From DQ towards DQG, one inequality at a time: 6-chlorofulvene (C₆H₅Cl), (6e, 6o)

The model geometry is planar Cs, with these bond lengths in Å: C1–C2 1.34; C1–C5 1.46; C2–C3 1.45; C3–C4 1.34; C4–C5 1.46; C5–C6 1.34; C6–Cl 1.70; C1–H1 1.07; C2–H2 1.07; C3–H3 1.07; C4–H4 1.07; C6–H5 1.08. Angles: C5–C1–C2 108°, C3–C2–C1 109°, C6–C5–C1 129°, Cl–C6–C5 124°, H1–C1–C2 128°, H2–C2–C1 127°, H3–C3–C2 124°, H4–C4–C5 124°, H5–C6–C5 122°. Dihedral: Cl–C6–C5–C1 0°. H is the Coulomb Hamiltonian of 6 electrons in the 6 natural orbitals of a ¹A′ CASSCF/6-31G solution, with 26 inner orbitals (22 a′, 4 a″) kept full. This finite model is defined by its integrals in double precision, and its lower bounds say nothing about the continuum.

Orbitals (Cs labels; main atomic weights):
1 (a′): σ(C1–C2, C1–H1); C1 2s 29%, C2 2p 26%, C1 2p 20%
2 (a′): σ(C1–C2, C1–H1); C1 2p 53%, H1 1s 27%
3 (a″): π(C1–C2); C1 2p 49%, C2 2p 46%
4 (a″): π*(C1–C2); C2 2p 47%, C1 2p 46%
5 (a′): σ*(C1–C2, C1–H1); C1 2s 36%, H1 1s 29%, C2 2p 13%
6 (a′): σ*(C1–C2, C1–H1); C1 2p 43%, H1 1s 27%

The determinant Φ with occupations |222000⟩ lies at −689.4277 hartree. E is H's lowest singlet eigenvalue, in millihartree (mEh) from there, and −E will be called the correlation energy. Starting from the DQ lower bound, how much does each short violated inequality of type G buy?

Energy bounds are rounded outwards (lower ones down, upper ones up). The gaps and percentages that follow come from the printed numbers.

⟨H⟩ is linear in the one- and two-electron density matrices (the moments), so its minimum under conditions that every state obeys is a lower bound, here certified in interval arithmetic. The minimizing moments are called the optimum. With annihilators a, occupations n = a†a and their total N, ⟨B†B⟩ ≥ 0 for any linear combination B of monomials aa (D), a†a† (Q) or a†a (G). The moments are spin-invariant, and obey the sum rules ⟨X(N − 6)⟩ = ⟨XS_z⟩ = 0 for X = 1 or a†a.

Full CI (95 ¹A′ functions) gives a state Ψ with the leading weights |222000⟩ 0.947, |220200⟩ 0.029, |121110⟩ 0.0051, |211101⟩ 0.0043, |112011⟩ 0.0040, |202002⟩ 0.0026 and occupations 1.983, 1.980, 1.929, 0.071, 0.020, 0.017. Ψ proves E ≤ −74.50 and is numerically exact, so a lower bound's gap to that is its own slack. DQ gives E ≥ −266.2, a gap of 257% of the correlation energy, and DQG gives E ≥ −79.50 (6.7%, in 0.05 s). Each step below finds a few monomials that expose a violation in the last optimum, imposes the condition on all their combinations (a small block of its matrix), and minimizes again. Progress is given as a share of the way from DQ to DQG. Moments are uncertified, and those of the DQ optimum include the occupations 1.902, 1.902, 1.902, 0.098, 0.098, 0.098.

Step 1. The optimum violates G on orbitals 1 [σ(C1–C2, C1–H1)], 3 [π(C1–C2)], 4 [π*(C1–C2)] and 5 [σ*(C1–C2, C1–H1)]. Take B₁ = a†₄↑a₃↑, B₂ = a†₃↓a₄↓ and B₃ = a†₁↑a₅↑.
rounded mean of | Ψ | DQ
B₁†B₁ = n₃↑(1−n₄↑) = n₃↑ − n₃↑n₄↑ | 0.963 | 0.951
B₂†B₂ = (1−n₃↓)n₄↓ = n₄↓ − n₃↓n₄↓ | 0.034 | 0.049
B₃†B₃ = (1−n₁↑)n₅↑ = n₅↑ − n₁↑n₅↑ | 0.006 | 0.049
B₁†B₂ = a†₃↑a₄↑a†₃↓a₄↓ = a†₃↑a†₃↓a₄↓a₄↑ | −0.167 | −0.232
B₁†B₃ = a†₃↑a₄↑a†₁↑a₅↑ = −a†₁↑a†₃↑a₅↑a₄↑ | −0.016 | −0.215
B₂†B₃ = a†₄↓a₃↓a†₁↑a₅↑ = −a†₁↑a†₄↓a₅↑a₃↓ | 0.004 | 0.000
For B = B₁ + 2B₂ + 2B₃, the last column gives ⟨B†B⟩ = 0.951 + 4×0.049 + 4×0.049 − 4×0.232 − 4×0.215 + 8×0.000 = −0.445, against 0.423 in Ψ. Then E ≥ −248.3, up by 17.9, and 9.6% of the way.

Step 2. The optimum violates G on orbitals 1, 2 [σ(C1–C2, C1–H1)], 3 [π(C1–C2)], 4 [π*(C1–C2)] and 5, 6 [σ*(C1–C2, C1–H1)]. Take B₁ = a†₄↓a₃↓, B₂ = a†₂↑a₆↑ and B₃ = a†₁↑a₅↑.
rounded mean of | Ψ | after step 1
B₁†B₁ = n₃↓(1−n₄↓) = n₃↓ − n₃↓n₄↓ | 0.963 | 0.953
B₂†B₂ = (1−n₂↑)n₆↑ = n₆↑ − n₂↑n₆↑ | 0.006 | 0.047
B₃†B₃ = (1−n₁↑)n₅↑ = n₅↑ − n₁↑n₅↑ | 0.006 | 0.046
B₁†B₂ = a†₃↓a₄↓a†₂↑a₆↑ = −a†₂↑a†₃↓a₆↑a₄↓ | −0.038 | −0.224
B₁†B₃ = a†₃↓a₄↓a†₁↑a₅↑ = −a†₁↑a†₃↓a₅↑a₄↓ | −0.041 | −0.214
B₂†B₃ = a†₆↑a₂↑a†₁↑a₅↑ = −a†₁↑a†₆↑a₅↑a₂↑ | 0.006 | 0.000
For B = B₁ + 2B₂ + 2B₃, the last column gives ⟨B†B⟩ = 0.953 + 4×0.047 + 4×0.046 − 4×0.224 − 4×0.214 + 8×0.000 = −0.427, against 0.743 in Ψ. Then E ≥ −234.0, up by 14.3, and 17% of the way.

Step 3. The optimum violates G on orbitals 1, 2 [σ(C1–C2, C1–H1)] and 5, 6 [σ*(C1–C2, C1–H1)]. Take B₁ = a†₅↑a₁↑, B₂ = a†₆↓a₂↓ and B₃ = a†₂↑a₆↑.
rounded mean of | Ψ | after step 2
B₁†B₁ = n₁↑(1−n₅↑) = n₁↑ − n₁↑n₅↑ | 0.988 | 0.958
B₂†B₂ = n₂↓(1−n₆↓) = n₂↓ − n₂↓n₆↓ | 0.988 | 0.955
B₃†B₃ = (1−n₂↑)n₆↑ = n₆↑ − n₂↑n₆↑ | 0.006 | 0.043
B₁†B₂ = a†₁↑a₅↑a†₆↓a₂↓ = −a†₁↑a†₆↓a₅↑a₂↓ | 0.002 | 0.002
B₁†B₃ = a†₁↑a₅↑a†₂↑a₆↑ = a†₁↑a†₂↑a₆↑a₅↑ | −0.009 | −0.176
B₂†B₃ = a†₂↓a₆↓a†₂↑a₆↑ = a†₂↑a†₂↓a₆↓a₆↑ | −0.053 | −0.202
For B = B₁ + B₂ + 4B₃, the last column gives ⟨B†B⟩ = 0.958 + 0.955 + 16×0.043 + 2×0.002 − 8×0.176 − 8×0.202 = −0.419, against 1.580 in Ψ. Then E ≥ −229.9, up by 4.1, and 19% of the way.

Step 4. The optimum violates G on orbitals 2 [σ(C1–C2, C1–H1)], 3 [π(C1–C2)], 4 [π*(C1–C2)] and 6 [σ*(C1–C2, C1–H1)]. Take B₁ = a†₄↑a₃↑, B₂ = a†₃↓a₄↓ and B₃ = a†₂↑a₆↑.
rounded mean of | Ψ | after step 3
B₁†B₁ = n₃↑(1−n₄↑) = n₃↑ − n₃↑n₄↑ | 0.963 | 0.942
B₂†B₂ = (1−n₃↓)n₄↓ = n₄↓ − n₃↓n₄↓ | 0.034 | 0.058
B₃†B₃ = (1−n₂↑)n₆↑ = n₆↑ − n₂↑n₆↑ | 0.006 | 0.044
B₁†B₂ = a†₃↑a₄↑a†₃↓a₄↓ = a†₃↑a†₃↓a₄↓a₄↑ | −0.167 | −0.208
B₁†B₃ = a†₃↑a₄↑a†₂↑a₆↑ = −a†₂↑a†₃↑a₆↑a₄↑ | −0.022 | −0.171
B₂†B₃ = a†₄↓a₃↓a†₂↑a₆↑ = −a†₂↑a†₄↓a₆↑a₃↓ | 0.005 | −0.016
For B = B₁ + 2B₂ + 2B₃, the last column gives ⟨B†B⟩ = 0.942 + 4×0.058 + 4×0.044 − 4×0.208 − 4×0.171 − 8×0.016 = −0.294, against 0.407 in Ψ. Then E ≥ −222.8, up by 7.1, and 23% of the way.

Step 5. The optimum violates G on orbitals 1, 2 [σ(C1–C2, C1–H1)], 3 [π(C1–C2)], 4 [π*(C1–C2)] and 5, 6 [σ*(C1–C2, C1–H1)]. Take B₁ = a†₅↓a₁↓, B₂ = a†₄↓a₃↓ and B₃ = a†₂↑a₆↑.
rounded mean of | Ψ | after step 4
B₁†B₁ = n₁↓(1−n₅↓) = n₁↓ − n₁↓n₅↓ | 0.988 | 0.962
B₂†B₂ = n₃↓(1−n₄↓) = n₃↓ − n₃↓n₄↓ | 0.963 | 0.948
B₃†B₃ = (1−n₂↑)n₆↑ = n₆↑ − n₂↑n₆↑ | 0.006 | 0.039
B₁†B₂ = a†₁↓a₅↓a†₄↓a₃↓ = −a†₁↓a†₄↓a₅↓a₃↓ | 0.010 | 0.008
B₁†B₃ = a†₁↓a₅↓a†₂↑a₆↑ = a†₁↓a†₂↑a₆↑a₅↓ | −0.036 | −0.163
B₂†B₃ = a†₃↓a₄↓a†₂↑a₆↑ = −a†₂↑a†₃↓a₆↑a₄↓ | −0.038 | −0.172
For B = B₁ + B₂ + 5B₃, the last column gives ⟨B†B⟩ = 0.962 + 0.948 + 25×0.039 + 2×0.008 − 10×0.163 − 10×0.172 = −0.449, against 1.381 in Ψ. Then E ≥ −216.8, up by 6.0, and 26% of the way.

Step 6. The optimum violates G on orbitals 4 [π*(C1–C2)] and 5, 6 [σ*(C1–C2, C1–H1)]. Take B₁ = a†₄↑a₆↓ and B₂ = a†₄↑a₅↓.
rounded mean of | Ψ | after step 5
B₁†B₁ = (1−n₄↑)n₆↓ = n₆↓ − n₄↑n₆↓ | 0.006 | 0.001
B₂†B₂ = (1−n₄↑)n₅↓ = n₅↓ − n₄↑n₅↓ | 0.007 | −0.002
B₁†B₂ = (1 − n₄↑)a†₆↓a₅↓ | −0.001 | −0.010
The last column's −0.002 for B₂ is already impossible, and the cross term makes it worse. For B = B₁ + B₂, ⟨B†B⟩ = 0.001 − 0.002 − 2×0.010 = −0.021, against 0.011 in Ψ. Then E ≥ −215.4, up by 1.4, and 27% of the way.

Step 7. The optimum violates G on orbitals 1 [σ(C1–C2, C1–H1)], 3 [π(C1–C2)], 4 [π*(C1–C2)] and 5 [σ*(C1–C2, C1–H1)]. Take B₁ = a†₅↓a₁↓, B₂ = a†₄↓a₃↓ and B₃ = a†₁↑a₅↑.
rounded mean of | Ψ | after step 6
B₁†B₁ = n₁↓(1−n₅↓) = n₁↓ − n₁↓n₅↓ | 0.988 | 0.961
B₂†B₂ = n₃↓(1−n₄↓) = n₃↓ − n₃↓n₄↓ | 0.963 | 0.943
B₃†B₃ = (1−n₁↑)n₅↑ = n₅↑ − n₁↑n₅↑ | 0.006 | 0.037
B₁†B₂ = a†₁↓a₅↓a†₄↓a₃↓ = −a†₁↓a†₄↓a₅↓a₃↓ | 0.010 | 0.009
B₁†B₃ = a†₁↓a₅↓a†₁↑a₅↑ = a†₁↑a†₁↓a₅↓a₅↑ | −0.048 | −0.164
B₂†B₃ = a†₃↓a₄↓a†₁↑a₅↑ = −a†₁↑a†₃↓a₅↑a₄↓ | −0.041 | −0.152
For B = B₁ + B₂ + 5B₃, the last column gives ⟨B†B⟩ = 0.961 + 0.943 + 25×0.037 + 2×0.009 − 10×0.164 − 10×0.152 = −0.313, against 1.231 in Ψ. Then E ≥ −212.6, up by 2.8, and 29% of the way.

Step 8. The optimum violates G on orbitals 1, 2 [σ(C1–C2, C1–H1)] and 5, 6 [σ*(C1–C2, C1–H1)]. Take B₁ = a†₂↑a₁↑ and B₂ = a†₆↓a₅↓.
rounded mean of | Ψ | after step 7
B₁†B₁ = n₁↑(1−n₂↑) = n₁↑ − n₁↑n₂↑ | 0.010 | 0.014
B₂†B₂ = n₅↓(1−n₆↓) = n₅↓ − n₅↓n₆↓ | 0.010 | 0.004
B₁†B₂ = a†₁↑a₂↑a†₆↓a₅↓ = a†₁↑a†₆↓a₅↓a₂↑ | −0.003 | −0.017
In the last column the cross term's size exceeds the Cauchy–Schwarz limit √(0.014×0.004) = 0.007. For B = B₁ + B₂, ⟨B†B⟩ = 0.014 + 0.004 − 2×0.017 = −0.016, against 0.014 in Ψ. Then E ≥ −212.1, up by 0.5, and 29% of the way.

Step 9. The optimum violates G on orbitals 2 [σ(C1–C2, C1–H1)], 3 [π(C1–C2)], 4 [π*(C1–C2)] and 6 [σ*(C1–C2, C1–H1)]. Take B₁ = a†₄↓a₃↓, B₂ = a†₃↑a₄↑ and B₃ = a†₂↑a₆↑.
rounded mean of | Ψ | after step 8
B₁†B₁ = n₃↓(1−n₄↓) = n₃↓ − n₃↓n₄↓ | 0.963 | 0.944
B₂†B₂ = (1−n₃↑)n₄↑ = n₄↑ − n₃↑n₄↑ | 0.034 | 0.056
B₃†B₃ = (1−n₂↑)n₆↑ = n₆↑ − n₂↑n₆↑ | 0.006 | 0.042
B₁†B₂ = a†₃↓a₄↓a†₃↑a₄↑ = a†₃↑a†₃↓a₄↓a₄↑ | −0.167 | −0.189
B₁†B₃ = a†₃↓a₄↓a†₂↑a₆↑ = −a†₂↑a†₃↓a₆↑a₄↓ | −0.038 | −0.149
B₂†B₃ = a†₄↑a₃↑a†₂↑a₆↑ = −a†₂↑a†₄↑a₆↑a₃↑ | 0.010 | 0.001
For B = B₁ + 3B₂ + 3B₃, the last column gives ⟨B†B⟩ = 0.944 + 9×0.056 + 9×0.042 − 6×0.189 − 6×0.149 + 18×0.001 = −0.184, against 0.273 in Ψ. Then E ≥ −211.6, up by 0.5, and 29% of the way.

Step 10. The optimum violates G on orbitals 5, 6 [σ*(C1–C2, C1–H1)]. Take B₁ = a†₅↑a₆↓ and B₂ = a†₆↑a₅↓.
rounded mean of | Ψ | after step 9
B₁†B₁ = (1−n₅↑)n₆↓ = n₆↓ − n₅↑n₆↓ | 0.006 | 0.011
B₂†B₂ = n₅↓(1−n₆↑) = n₅↓ − n₅↓n₆↑ | 0.007 | 0.004
B₁†B₂ = a†₆↓a₅↑a†₆↑a₅↓ = −a†₆↑a†₆↓a₅↓a₅↑ | −0.003 | −0.012
In the last column the cross term's size exceeds the Cauchy–Schwarz limit √(0.011×0.004) = 0.007. For B = B₁ + B₂, ⟨B†B⟩ = 0.011 + 0.004 − 2×0.012 = −0.009, against 0.007 in Ψ. Then E ≥ −211.5, up by 0.1, and 29% of the way.

Some later steps, taken in the same way:
step | type | the block's lowest eigenvalue | E ≥ | of the way | gap over −E
15 | G | −0.0022 | −208.8 | 31% | 180%
20 | G | −0.0011 | −208.2 | 31% | 179%
30 | G | −0.00046 | −207.9 | 31% | 179%
39 | G | −0.000059 | −207.9 | 31% | 179%

At step 10, withdrawing the block of step 1, 2, 3, 4, 5, 6, 7, 8, 9 or 10 would cost 1.8, under 0.1, 6.1, 5.5, 5.2, 1.5, 3.0, 0.2, 0.5 or 0.1 mEh. After step 39 the search finds nothing more to add. After step 39, the whole matrix still has an eigenvalue of −0.34 in G.